Two proposed lower bounds for BHe⁶⁺ at R = 0.84

In atomic units and in the continuum, h = −∇²/2 − 5/r₁ − 2/r₂, with the centres fixed 0.84 apart. E is its lowest level.
Test these claims.
(a) Each centre binds the electron by at most its own 1s energy, so E ≥ −25/2 − 2.
(b) By Teller's theorem the total energy, with the repulsion 10/0.84, is at least that of the separated parts, so E ≥ −25/2 − 10/0.84.

Final and intermediate bounds are rounded outwards (lower ones down, upper ones up) unless marked otherwise, with their coefficients and those of P rounded in the safe direction. The gap comes from the printed bounds.

1. A bound that holds. Put ξ = (r₁ + r₂)/0.84, η = (r₂ − r₁)/0.84, x = (1 − η)/2 and ψ = (ξ + c)^σ·e^(βη − pξ)P(x), with σ = 5.88/(2p) − 1. Then hψ/ψ + 2p²/0.84² = (GP/P − f)/(2r₁r₂), where y = 1/(ξ + c),
f = σ[2pc + σ + 1 − 2(p(c² − 1) + cσ)y + (σ − 1)(c² − 1)y²] and GP = x(1 − x)(4(p² − β²)P + 4βP′ − P″) + (1 − 2x)((2β − 2.52)P − P′).
By Barta's inequality, P > 0 and GP ≥ P·max f prove that h is at least −2p²/R², with R the distance between the centres. P comes from the power series, and a polynomial is nonnegative on [0, 1] if its coefficients' running sums are.
At p = 2.31, σ = 5.88/4.62 − 1 ≈ 0.27273, and c = 0.9 gives f ≤ 1.482 + 0.106y + 0.038y² ≤ 1.549 for 0 < y ≤ 1/1.9.
With β = 1.6, P = 1 − 0.87x + 0.79x² + 0.02x³ + 0.49x⁴ + 0.51x⁵ has GP − 1.549P = 0.001 + 0.03243x − 0.028538x² + 0.013524x³ + 0.206602x⁴ + 23.185478x⁵ − 16.791512x⁶ − 5.663244x⁷, with running sums 0.001, 0.03343, 0.004892, 0.018416, 0.225018, 23.410496, 6.618984, 0.95574.
So E ≥ −2·2.31²/0.84² = −15.125.

2. A trial state. Take e^(−2.2ξ)Y with Y = 1 + 1.7η + 2η² + 1.7η³ + 0.7η⁴. The volume element is (ξ² − η²)dξ dη. So for charges Z₁ and Z₂ and a decay rate w in ξ, ⟨h⟩ = 2⟨w²(ξ² − 1) + (1 − η²)Y′²/Y² − R(Z₁ + Z₂)ξ − R(Z₁ − Z₂)η⟩/(R²⟨ξ² − η²⟩), with separate averages over ξ and η. The weight e^(−4.4ξ) on ξ > 1 gives ⟨ξ⟩ = 27/22 and ⟨ξ²⟩ = 377/242. Also
Y² = 1 + 3.4η + 6.89η² + 10.2η³ + 11.18η⁴ + 9.18η⁵ + 5.69η⁶ + 2.38η⁷ + 0.49η⁸ and (1 − η²)Y′² = 2.89 + 13.6η + 30.45η² + 36.72η³ + 15.07η⁴ − 21.76η⁵ − 40.57η⁶ − 28.56η⁷ − 7.84η⁸.
The weight Y² has mean about 6.39997 on |η| < 1, and gives ⟨η⟩ ≈ 0.742067, ⟨η²⟩ ≈ 0.622697 and ⟨(1 − η²)Y′²/Y²⟩ ≈ 1.46675. So
⟨h⟩ ≈ 2(2.2²·0.55785 + 1.46675 − 5.88·1.22727 − 2.52·0.742067)/(0.84²(1.55785 − 0.622697)), and ⟨h⟩ ≤ −14.911.

3. The claims.
(a) comes to −14.5, and is false: the trial state lies at least 0.411 below it. Each 1s energy uses the whole kinetic energy, and h has it only once.
(b) comes to −24.404 (rounded up). That's true, as E ≥ −15.125, but the argument fails. Teller's theorem is about the Thomas–Fermi functional, not the Schrödinger equation.

Result: −15.125 ≤ E ≤ −14.911. The gap is 1.4% of the trial state's total binding, 14.911.